Exactly solvable pieces for the spin-1/2 Heisenberg model on the hyperhoneycomb lattice, J = (1, 1)

Spins 1/2 sit on the infinite hyperhoneycomb lattice (the three-coordinated net (10,3)-b). Its 3D cell has four sites (A1 to A4), and A2(0,1,0) is A2 shifted by (0,1,0) cells. Each cell's six bonds form two symmetry classes:
class 1, J₁ = 1: A1–A4, A2–A3 (making dimers)
class 2, J₂ = 1: A1–A2, A1–A2(0,1,0), A3–A4(0,0,−1), A3–A4(1,0,−1) (making chains)
H = Σ J Sᵢ·Sⱼ counts each bond once, with ħ = 1. Bound the ground-state energy per site, e.

Decimal bounds are rounded outwards (lower ones down, upper ones up). Gaps and percentages come from the printed numbers.

Let cₖ be the mean of ⟨S·S⟩ over class k. The classes have 1/2 and 1 bonds per site, so e = (1/2)c₁ + c₂. An operator inequality on a small piece, averaged over its symmetry copies, constrains c₁ and c₂ in any state. Minimizing e under such constraints gives a lower bound. A piece's sites are numbered as listed, and a sum of spins shares its letter with its quantum number.

Single bonds allow −3/4 ≤ c₁, c₂ ≤ 1/4, so e ≥ −9/8, with the optimum c = (−3/4, −3/4).

Stars.
(a) On the three-arm star {A1, A2, A4, A2(0,1,0)}, K = S₂+S₃+S₄ and T = S₁+K give S₁·K = (1/2)T(T+1) − (1/2)K(K+1) − 3/8, with minimum −5/4 at (K, T) = (3/2, 1) (next −3/4 at (1/2, 0), then 1/4 at (1/2, 1)). Its bonds 1–3 (class 1) and 1–2, 1–4 (class 2) give c₁ + 2c₂ ≥ −5/4, which the last optimum's −9/4 violates.
By (a), e = (1/2)(c₁ + 2c₂) ≥ −5/8, now at c = (−3/4, −1/4).

Trial states give upper bounds.
Put A2 and A4 down and A1 and A3 up in every cell. Then 2 of 2 and 4 of 4 bonds are antiparallel, so c = (−1/4, −1/4) and e ≤ −3/8 = −0.375.
On each antiparallel bond, with i up and j down, now apply exp(−2iθ SˣᵢSʸⱼ), and write s = sin θ, u = cos θ. These gates commute, and a partner of spin S shortens a site's mean spin by u^(2S). Summing 2S over a site's partners gives m = 3. With g = uᵐ⁻¹, a gated bond's ⟨S·S⟩ is multiplied by gᵢgⱼ + s(gᵢ + gⱼ):
  c₁ = −(1/4)u⁴ − (1/2)su²
  c₂ = −(1/4)u⁴ − (1/2)su²
At s = 0.36, c ≈ (−0.3461, −0.3461) and e ≤ −0.5191.
Or isolate the bonds {A1, A4} and {A2, A3}, repeated in every cell. Rotation-averaged ground states make all other bonds vanish. So e ≤ (−2 × 3/4)/4 = −3/8 = −0.375.

Each row keeps the pieces above it, except in the last column. Gaps run from the exact fractions above to the −0.5191 of the gated state, relative to its magnitude.
pieces added | inequalities kept for these pieces (the strongest for each left side) | e ≥ | gap | e ≥ from these and single bonds
single bonds | 4 | −1.1250 | 117% | −1.1250
stars | 3 | −0.6250 | 20% | −0.6250
Of the inequalities kept in all rows together, two aren't printed above, as no bound in the table needs them.

So −0.6250 ≤ e ≤ −0.5191. With e ≤ −0.5191, the inequalities above force c₂ ≤ −0.144.

Varying J₂ alone also uses:
  2c₂ ≥ −1, from equal weights on the two-arm star {A1, A2, A2(0,1,0)}
The bound is then a broken line:
J₂ | optimal c | e ≥
0 to 1 | (−3/4, −1/4) | −3/8 − (1/4)J₂
1 to 2 | (−1/4, −1/2) | −1/8 − (1/2)J₂